Temple's bound with a proved gap for m-xylylene in the Hubbard model

The molecule is C₈H₈, with the SMILES [CH2]c1cccc([CH2])c1. Its eight carbons, numbered in that order, have one π orbital each, and the eight bonds are 1–2–…–7, 2–8 and 6–8. The Hamiltonian is H = −t Σ hᵢⱼ + U Σ nᵢ↑nᵢ↓, where hᵢⱼ = Σσ (c†ᵢσ cⱼσ + h.c.) hops along a bond. Here t = 1 and U = 0.75, so energies are in units of t.

With eight π electrons and total spin 0, this finite lattice model has 1,764 multiplets, with energies E₀ ≤ E₁ ≤ …. We bound E₀ from both sides, using only products of the Hamiltonian with vectors.

Bounds are rounded outwards: lower ones (including Temple's ρ) down, and upper ones (the mean energies) up. Differences and percentages come from the printed numbers.

Temple's inequality says that a state with mean energy m and variance σ² gives E₀ ≥ m − σ²/(ρ − m), provided that m < ρ ≤ E₁. It follows from ⟨(H − E₀)(H − ρ)⟩ ≥ 0. A Ritz value for E₁ is an upper bound, so it can't serve as ρ. But the repulsion is positive, so no level Eⱼ falls as U grows, and at U = 0 all are known. The Hückel levels are ±2.1753, ±1.4142, ±1.1260 and 0 (twice). Listing their occupations from the lowest up, the free singlets begin:

level | occupations | energy
E₀–E₂ | 22211, 2222, 22202 | −9.4310
E₃–E₆ | 222101, 222011, 22112, … | −8.3050
E₇–E₁₀ | 2221001, 2220101, 21212, … | −8.0168
E₁₁–E₁₄ | 22210001, 22201001, 12221, … | −7.2557

The free E₁ gives ρ = −9.432, but at U = 0.75 the best trial state has m = −8.1028465, which is above it. So start from E₁₁ ≥ −7.256 and raise U in steps, with the start and the steps planned from the numerical low spectrum up to the final U. Eⱼ ≥ x means that at most j levels lie below x, so finding i of them in a window under x leaves at most j − i below the window, there and at all larger U. Residuals verify each value to 10⁻⁴ (0.02 s in all, without the planning).

U | known | eigenvalues found below that | conclusion
0.3 | E₁₁ ≥ −7.256 | −7.3549, −7.3807, −7.4032, −7.4500 | E₇ ≥ −7.451
0.4 | E₇ ≥ −7.451 | −7.4560, −7.4705, −7.5417, −7.5522 | E₃ ≥ −7.553
0.75 | E₃ ≥ −7.553 | −7.8317, −7.9534 | E₁ ≥ −7.954

So ρ = −7.954 is valid at U = 0.75, whereas such a chain from E₃ or E₇ is estimated to end near −8.42 or −8.23. The trial states are Lanczos vectors grown from the best combination of the three lowest free singlets, which has Σ⟨nᵢ↑nᵢ↓⟩ = 1.896, and so m ≈ −9.4310 + 0.75×1.896. The tridiagonal matrix begins with −8.01, −2.97, −3.10, 0.17, 0.48 on its diagonal and 0.60, 2.14, 2.86, 4.12 beside it. Lehmann's bound is Temple's for the vector of the same Krylov space that makes it highest. Widths are shares of the 0.0938 that m gains in all.

Lanczos steps | m ≥ E₀ | σ² | ρ − m | Temple | width | Lehmann | width
0 | −8.009 | 0.360 | 0.055 | −14.6 | 7027% | −14.6 | 7027%
1 | −8.079 | 0.0623 | 0.125 | −8.58 | 534% | −8.51 | 459%
2 | −8.0949 | 0.0299 | 0.1409 | −8.31 | 229% | −8.24 | 155%
3 | −8.099 | 0.0128 | 0.145 | −8.188 | 95% | −8.152 | 57%
4 | −8.1018 | 0.00478 | 0.1478 | −8.135 | 35% | −8.122 | 22%
6 | −8.1027 | 0.000614 | 0.1487 | −8.1069 | 4.5% | −8.1054 | 2.9%
8 | −8.1028258 | 0.000084 | 0.1488258 | −8.10340 | 0.61% | −8.10318 | 0.38%
10 | −8.1028465 | 0.0000132 | 0.1488465 | −8.102936 | 0.095% | −8.102902 | 0.059%

Taking E₀ ≈ −8.1028465, after two steps the upper bound is off by 0.0079 and Temple's by 0.21. The inequality allows the admixed states to sit at ρ, 0.149 above E₀, while their typical excitation energy σ²/(m − E₀) is 0.0299/0.0079 ≈ 3.8. Temple's last bound is −8.102936, and Lehmann's best gives −8.102902 ≤ E₀ ≤ −8.1028465. This singlet is nondegenerate, with the next at least 0.1488465 higher.